Temple and Schur bounds for Mn₄ as a cubane

All 4 sites are Mn²⁺ (s = 5/2). H = Σ J Sᵢ·Sⱼ over 6 bonds (model values, cm⁻¹):
J = 6 on 1–2, 1–4
J = 5 on 2–3
J = 2 on 1–3, 2–4, 3–4
Bound E(S), the lowest energy of total spin S, and find the ground state's spin.

Bounds are rounded outwards (lower ones down, upper ones up), and the squared elements w and the terms of Schur's sum are rounded up. Errors and differences come from the printed numbers.

With S(…) summing spins, H is H₀ = 2 S₂·S₄ + 6 S₁·S(2,4) + 2 S(1,2,4)·S₃ plus V = 3 S₂·S₃. If S(2,4) and S(1,2,4) have spins a and b, H₀ has Kambe's levels ε = −2 a(a+1) + 2 b(b+1) + S(S+1) − 52.5. Also 3 S₂·S₃ ≥ −3×(5/2)×(5/2 + 1) = −26.25.

By Weyl, a sector's nth level is at least its nth ε − 26.25; ρ is this bound for n = 2. Its first Kambe state has ⟨H⟩ = η ≥ E, where each bond of V adds J × projection factors × the dot product of the groups it joins. V's squared elements w to other states follow from 6j symbols, and only nonzero ones are listed. Temple gives E ≥ η − Σw/(ρ − η) if η < ρ. The Schur complement gives E ≥ L if L < ρ and Σ w/(ε − 26.25 − L) ≤ η − L.

S = 0, 6 multiplets: (a, b) = (5, 5/2) at ε = −95, (4, 5/2) at −75, (3, 5/2) at −59, (2, 5/2) at −47, …
  η = −95 + 3×(6/7)×(−35/4) = −117.5, and ρ = −101.25.
  To (4, 5/2) at −75: w = 3²×275/144 < 17.19
  Temple: E ≥ −117.5 − 17.19/16.25 ≥ −118.558.
  Schur: L = −118.497 works, as 17.19/17.247 ≤ 0.9967 ≤ 0.997.

S = 1, 15 multiplets: (a, b) = (5, 5/2) at ε = −93, (4, 3/2) at −83, (5, 7/2) at −79, (4, 5/2) at −73, …
  η = −93 + 3×(6/7)×(−31/4) = −1581/14, between −112.92858 and −112.92857, and ρ = −109.25.
  To (4, 3/2) at −83: w = 3²×77/54 < 12.834
  To (5, 7/2) at −79: w = 3²×75/98 < 6.8878
  To (4, 5/2) at −73: w = 3²×10571/7056 < 13.484
  To (4, 7/2) at −59: w = 3²×25/2646 < 0.085035
  Temple: E ≥ −112.92858 − 33.290835/3.67857 ≥ −121.979, worse than Weyl's −119.25.
  Schur: L = −116.202 works, as 12.834/6.952 + 6.8878/10.952 + 13.484/16.952 + 0.085035/30.952 ≤ 1.84609 + 0.62891 + 0.79543 + 0.00275 = 3.27318 ≤ 3.27342.

S = 2, 21 multiplets: (a, b) = (5, 5/2) at ε = −89, (4, 3/2) at −79, (5, 7/2) at −75, (3, 1/2) at −69, …
  η = −89 + 3×(6/7)×(−23/4) = −1453/14, between −103.7858 and −103.7857, and ρ = −105.25.
  To (4, 3/2) at −79: w = 3²×11/3 = 33
  To (5, 7/2) at −75: w = 3²×405/196 < 18.6
  To (4, 5/2) at −69: w = 3²×5819/7056 < 7.423
  To (4, 7/2) at −55: w = 3²×5/196 < 0.2296
  Temple fails, as η ≥ ρ.
  Schur: L = −111.425 works, as 33/6.175 + 18.6/10.175 + 7.423/16.175 + 0.2296/30.175 ≤ 5.3442 + 1.8281 + 0.459 + 0.0077 = 7.639 ≤ 7.6392.

Diagonalization certifies −118.13754 ≤ E(0) ≤ −118.13753. Errors from that upper end, relative to η − E ≈ −117.5 + 118.13753 = 0.63753, with Schur and Ritz keeping the lowest Kambe states exactly:
  Weyl: ≥ −121.25 (488%)
  Temple: ≥ −118.558 (66%)
  1 state: ≥ −118.497 (56%), ≤ −117.5 (100%)
  2 states: ≥ −118.151 (2.1%), ≤ −118.111 (4.2%)
  3 states: ≥ −118.13794 (0.064%), ≤ −118.13664 (0.14%)
  5 states: ≥ −118.13754 (<0.01%), ≤ −118.13753 (<0.01%)
Second-order perturbation theory, −117.5 − 17.19/20 ≈ −118.360, is too low by 35% of η − E.

For other spins Weyl gives E(3) ≥ −109.25 from (5, 5/2), E(4) ≥ −101.25 from (5, 5/2), E(5) ≥ −91.25 from (5, 5/2), and no less for the rest. So S = 0 is lowest, by between −116.202 + 118.13753 = 1.93553 and −112.92857 + 118.13754 = 5.20897 cm⁻¹.